Bottom of the lowest band, from local energies, in a hexagonal lattice with plane group p6mm

A particle in the infinite continuum has H = −∇² + V, where

V = 0.4 C₁ + 0.3 C₂ + 0.3 C₃
C₁ = cos x + cos y + cos(x − y)
C₂ = cos(2x − y) + cos(x − 2y) + cos(x + y)
C₃ = cos 2x + cos 2y + cos(2x − 2y)

The coordinates are the phases bᵢ·r of the cell's reciprocal basis, so ∇² = ∂x² + ∂x∂y + ∂y², with energies in units of ħ²b₁²/2m. Reciprocal vectors G = (h, j) have integer entries, and |G|² = h² + hj + j². Bound the least energy E₀, which is measured from V's mean.

Bounds are rounded outwards (lower ones down, upper ones up). Percentages come from the printed numbers.

Term by term V ≥ −(0.4×3 + 0.3×3 + 0.3×3) = −3, and subdividing the cell proves V ≥ v = −0.661. To improve on E₀ ≥ −0.661, write H = (∇ + ∇S)†·(∇ + ∇S) + ε, with S real and periodic. Here ε = V + ∇²S − |∇S|² is the local energy of exp(−S). The first term is nonnegative and annihilates exp(−S), so min ε ≤ E₀ ≤ max ε (Barta).

Build S from C₁, C₂ and C₃. Each symmetrized wave C below has −∇²C = tC, so its coefficient in ∇Cᵢ·∇Cⱼ is that in CᵢCⱼ times (tᵢ + tⱼ − t)/2.

wave | t | size at most
C₁ | 1 | 3
C₂ | 3 | 3
C₃ | 4 | 3
C₄ = cos(3x − 2y) + cos(3x − y) + cos(2x − 3y) + cos(2x + y) + cos(x − 3y) + cos(x + 2y) | 7 | 6
C₅ = cos 3x + cos 3y + cos(3x − 3y) | 9 | 3
C₆ = cos(4x − 2y) + cos(2x − 4y) + cos(2x + 2y) | 12 | 3
C₇ = cos(4x − 3y) + cos(4x − y) + cos(3x − 4y) + cos(3x + y) + cos(x − 4y) + cos(x + 3y) | 13 | 6
C₈ = cos 4x + cos 4y + cos(4x − 4y) | 16 | 3

C₁² = 3/2 + C₁ + C₂ + (1/2) C₃, so |∇C₁|² = 3/2 + (1/2) C₁ − (1/2) C₂ − (1/2) C₃
C₁C₂ = C₁ + C₃ + (1/2) C₄, so ∇C₁·∇C₂ = (3/2) C₁ − (3/4) C₄
C₁C₃ = (1/2) C₁ + C₂ + (1/2) C₄ + (1/2) C₅, so ∇C₁·∇C₃ = C₁ + C₂ − (1/2) C₄ − C₅
C₂² = 3/2 + C₂ + C₅ + (1/2) C₆, so |∇C₂|² = 9/2 + (3/2) C₂ − (3/2) C₅ − (3/2) C₆
C₂C₃ = C₁ + (1/2) C₄ + (1/2) C₇, so ∇C₂·∇C₃ = 3 C₁ − (3/2) C₇
C₃² = 3/2 + C₃ + C₆ + (1/2) C₈, so |∇C₃|² = 6 + 2 C₃ − 2 C₆ − 2 C₈

For S = s₁C₁ + s₂C₂ + s₃C₃, ε has mean −1.5 s₁² − 4.5 s₂² − 6 s₃², and its terms include C₁ times 0.4 − s₁ − 0.5 s₁² − 3 s₁s₂ − 2 s₁s₃ − 6 s₂s₃, C₂ times 0.3 − 3 s₂ + 0.5 s₁² − 2 s₁s₃ − 1.5 s₂² and C₃ times 0.3 − 4 s₃ + 0.5 s₁² − 2 s₃².

The coefficients 0.4, 0.1 and 0.075 would make ∇²S cancel V. Tuned for a term-by-term estimate, S = 0.23 C₁ + 0.092 C₂ + 0.078 C₃ gives
ε = −0.153942 + 0.001134 C₁ + 0.001874 C₂ + 0.002282 C₃ + 0.04968 C₄ + 0.048576 C₅ + 0.024864 C₆ + 0.021528 C₇ + 0.012168 C₈.
The waves add up to at most 0.7000 in size, so E₀ ≥ −0.854, which is no better than v.

Tuned for the true minimum, S = 0.19 C₁ + 0.074 C₂ + 0.064 C₃ gives
ε = −0.103368 + 0.097034 C₁ + 0.063516 C₂ + 0.053858 C₃ + 0.03325 C₄ + 0.032534 C₅ + 0.016406 C₆ + 0.014208 C₇ + 0.008192 C₈.
At (π, π/2), ε ≈ −0.177, and subdivision proves −0.181 ≤ ε ≤ 1.00 everywhere.

Since min ε is concave in S, it can be maximized numerically, and then proved by subdivision. The listed waves join S in order of their terms' sizes in the last ε above. The shortfall is measured from the upper end of −0.147693 ≤ E₀ ≤ −0.147692, which Ritz's method and a Schur complement give in 523 fully symmetric functions (the ground state is positive, so it has that symmetry).

waves in S | rounded coefficients of C₁, C₂, C₃ | E₀ ≥ | relative shortfall | time
C₁, C₂ and C₃ | 0.20, 0.074, 0.064 | −0.175 | 18% | 41 ms
+ C₄, C₅ | 0.20, 0.075, 0.064 | −0.169 | 14% | 75 ms
+ C₆, C₇, C₈ | 0.22, 0.084, 0.072 | −0.1506 | 2.0% | 0.6 s
+ 8 more from the previous row's ε | 0.23, 0.087, 0.074 | −0.14821 | 0.35% | 2.2 s

Second-order perturbation theory gives −0.4²×(3/2)/1 − 0.3²×(3/2)/3 − 0.3²×(3/2)/4 ≈ −0.3188, which is provably too low, by about 116% of |E₀|.

Scale V by λ, and compare the first row's bound and relative shortfall with those of the Schur complement on the 4 functions of least t, which lowers λV among the rest to a floor proved afresh for each λ. Barta's bounds use the unrounded coefficients.

λ | E₀ at most | floor of λV | rounded coefficients in S | Barta | Schur
0.25 | −0.0155279 | −0.166 | 0.076, 0.022, 0.018 | −0.0205 (32%) | −0.0155298 (0.012%)
1 | −0.147692 | −0.661 | 0.20, 0.074, 0.064 | −0.175 (18%) | −0.14834 (0.44%)
4 | −0.961 | −2.65 | 0.39, 0.20, 0.20 | −1.182 (23%) | −1.081 (12%)
16 | −5.72 | −10.6 | 0.75, 0.43, 0.53 | −6.81 (19%) | −12.26 (114%)

Barta's bound is the higher only at λ = 16.